Density-matrix conditions for a C₁₂H₆ hydrocarbon with four pentagons in the Hubbard model

The molecule is C₁₂H₆, with the SMILES C1=CC2=C3C4=C(C=CC4=C2)C=C13. Its 12 carbons, numbered in that order, have one π orbital each, and the 15 bonds are 1–2–…–10, 11–12, 1–12, 3–10, 4–12, 5–9 and 6–11. The Hamiltonian is H = −t Σ hᵢⱼ + U Σ nᵢ↑nᵢ↓, where hᵢⱼ = Σσ (c†ᵢσ cⱼσ + h.c.) hops along a bond. Here t = 1 and U = 4, so energies are in units of t.

We bound E₀, the lowest energy of this finite lattice model with 12 π electrons and any spin, by minimizing ⟨H⟩ under conditions that every two-electron density matrix obeys. The dual solutions are verified in interval arithmetic.

Bounds are rounded outwards (lower ones down, upper ones up, after a tiny safety margin that can shift even round values). Gaps, gains and their percentages come from the printed numbers.

The Hückel levels are −2.618, −1.861, −1.618, −1, −0.618, −0.382, −0.254, 0.618, 1.618, 2 (twice) and 2.115, so 12 free electrons close a shell below a gap of 0.128. The best determinant found, which breaks spin symmetry with |n↑ − n↓| up to 0.78, gives E₀ ≤ −6.211 and a Lanczos vector of spin 0 over 853,776 determinants gives E₀ ≤ −7.639, a correlation energy of 1.428.

Averaged over spin rotations and the four permutations of the atoms that preserve H, the one- and two-electron density matrices have 1431 distinct entries, which fix ⟨H⟩ and are tied by ⟨Σnᵢ⟩ = 12 and ⟨c†c(Σnᵢ − 12)⟩ = 0. Condition D asks for ⟨A†A⟩ ≥ 0 for every combination A of products cc, which gives blocks of 78 singlet and 66 triplet pairs. Alone, it lets all 66 electron pairs take the ground state of two electrons with the one-body terms divided by 11. That energy is at least −0.4417 for a singlet and −0.4072 for a triplet, so E₀ ≥ 66×(−0.4417) = −29.1522. This puts 10.60 electrons in one orbital.

Q does the same for c†c†, and G for c†c less a constant, with 144 charge and 144 spin operators. T1 and T2 ask for ⟨A†A + AA†⟩ ≥ 0 with A made of ccc or of c†cc, in which three-electron terms cancel. Here their terms lie on at most two atoms or on one of the 24 connected triples. Symmetry splits the blocks further.

conditions | largest block | seconds | E₀ ≥ | gap/correlation energy
DQ | 25 | 2.6 | −11.368 | 261%
DG | 38 | 12 | −8.665 | 72%
DQG | 38 | 13 | −8.523 | 62%
DQG + T1 | 46 | 16 | −8.425 | 55%
DQG + T2 terms within a bond | 38 | 14 | −8.523 | 62%
DQG + T2 terms on any two atoms | 106 | 19 | −8.380 | 52%
DQG + T1 + T2 | 142 | 36 | −8.175 | 38%

The optima found violate the missing conditions by these lowest eigenvalues, for A with a unit vector of coefficients over distinct products of spin orbitals.

optimum | Q (singlet, triplet) | G (charge, spin) | T1 (spin ½, 3/2) | T2 (spin ½, 3/2)
D | −4.6, −4.6 | −12, −53 | −3.9, −2.8 | −23, −22
DQ | imposed | −0.70, −0.64 | −0.10, −0.046 | −0.68, −0.63
DG | −0.15, −0.014 | imposed | −0.087, ≥ 0 | −0.077, −0.027
DQG | imposed | imposed | −0.017, −0.0047 | −0.030, −0.030
DQG + T1 | imposed | imposed | imposed | −0.022, −0.031

A most violated T2 operator at the DQG optimum has 0%, 51% and 49% of its weight on one, two and three atoms. Of the 0.348 that T1 and T2 gain together, T1 alone brings 28% and T2 within bonds 0%. Taking one block out of DQG lowers its unrounded bound by 0.450 for G's spin block, 0.175 for G's charge block, 0.139 for Q's singlets, 0.126 for D's singlets and 0.001 for D's triplets, and by under 0.001 for Q's triplets. Some of the uncertified optimal moments compare with the symmetry-averaged trial state's as follows.

moment | DQ | DQG | all five | trial state
⟨n₁⟩ | 0.995 | 0.994 | 0.995 | 0.994
⟨n₃⟩ | 1.006 | 1.006 | 1.004 | 0.998
⟨n₄⟩ | 1.003 | 1.008 | 1.008 | 0.996
⟨n₁₀⟩ | 0.997 | 0.993 | 0.994 | 1.020
⟨n₁↑n₁↓⟩ | 0.050 | 0.085 | 0.095 | 0.097
⟨n₃↑n₃↓⟩ | 0.059 | 0.106 | 0.116 | 0.115
⟨n₄↑n₄↓⟩ | 0.052 | 0.097 | 0.111 | 0.109
⟨n₁₀↑n₁₀↓⟩ | 0.049 | 0.080 | 0.090 | 0.111
⟨h₁₂⟩ | 1.132 | 0.986 | 1.022 | 0.954
⟨h₁,₁₂⟩ | 0.966 | 0.900 | 0.883 | 0.951
⟨h₃₄⟩ | 0.684 | 0.736 | 0.751 | 0.532
⟨h₃,₁₀⟩ | 0.997 | 0.897 | 0.917 | 0.941
⟨h₄₅⟩ | 1.066 | 0.888 | 0.911 | 1.202
⟨S₁·S₂⟩ | −0.797 | −0.337 | −0.344 | −0.316
⟨S₁·S₁₂⟩ | −0.625 | −0.277 | −0.256 | −0.304
⟨S₃·S₄⟩ | −0.334 | −0.178 | −0.185 | −0.075
⟨S₃·S₁₀⟩ | −0.646 | −0.274 | −0.274 | −0.293
natural occupation 5 | 1.635 | 1.500 | 1.451 | 1.521
natural occupation 6 | 1.434 | 1.271 | 1.286 | 1.461
natural occupation 7 | 0.805 | 0.943 | 0.982 | 0.660
natural occupation 8 | 0.170 | 0.376 | 0.362 | 0.453

As U varies, the first three rungs give these lower bounds.

U | best determinant | trial spin | E₀ ≤ | DQ | DG | DQG | last gap/correlation energy
−4 | −30.214 | 0 | −31.899 | −264.001 | −32.704 | −32.619 | 43%
1 | −13.182 | 0 | −13.390 | −14.159 | −13.526 | −13.486 | 46%
2 | −10.291 | 0 | −11.025 | −12.953 | −11.487 | −11.400 | 51%
4 | −6.211 | 0 | −7.639 | −11.368 | −8.665 | −8.523 | 62%
8 | −3.217 | 0 | −4.386 | −9.444 | −5.657 | −5.512 | 96%
16 | −1.621 | 0 | −2.282 | −7.313 | −3.250 | −3.162 | 133%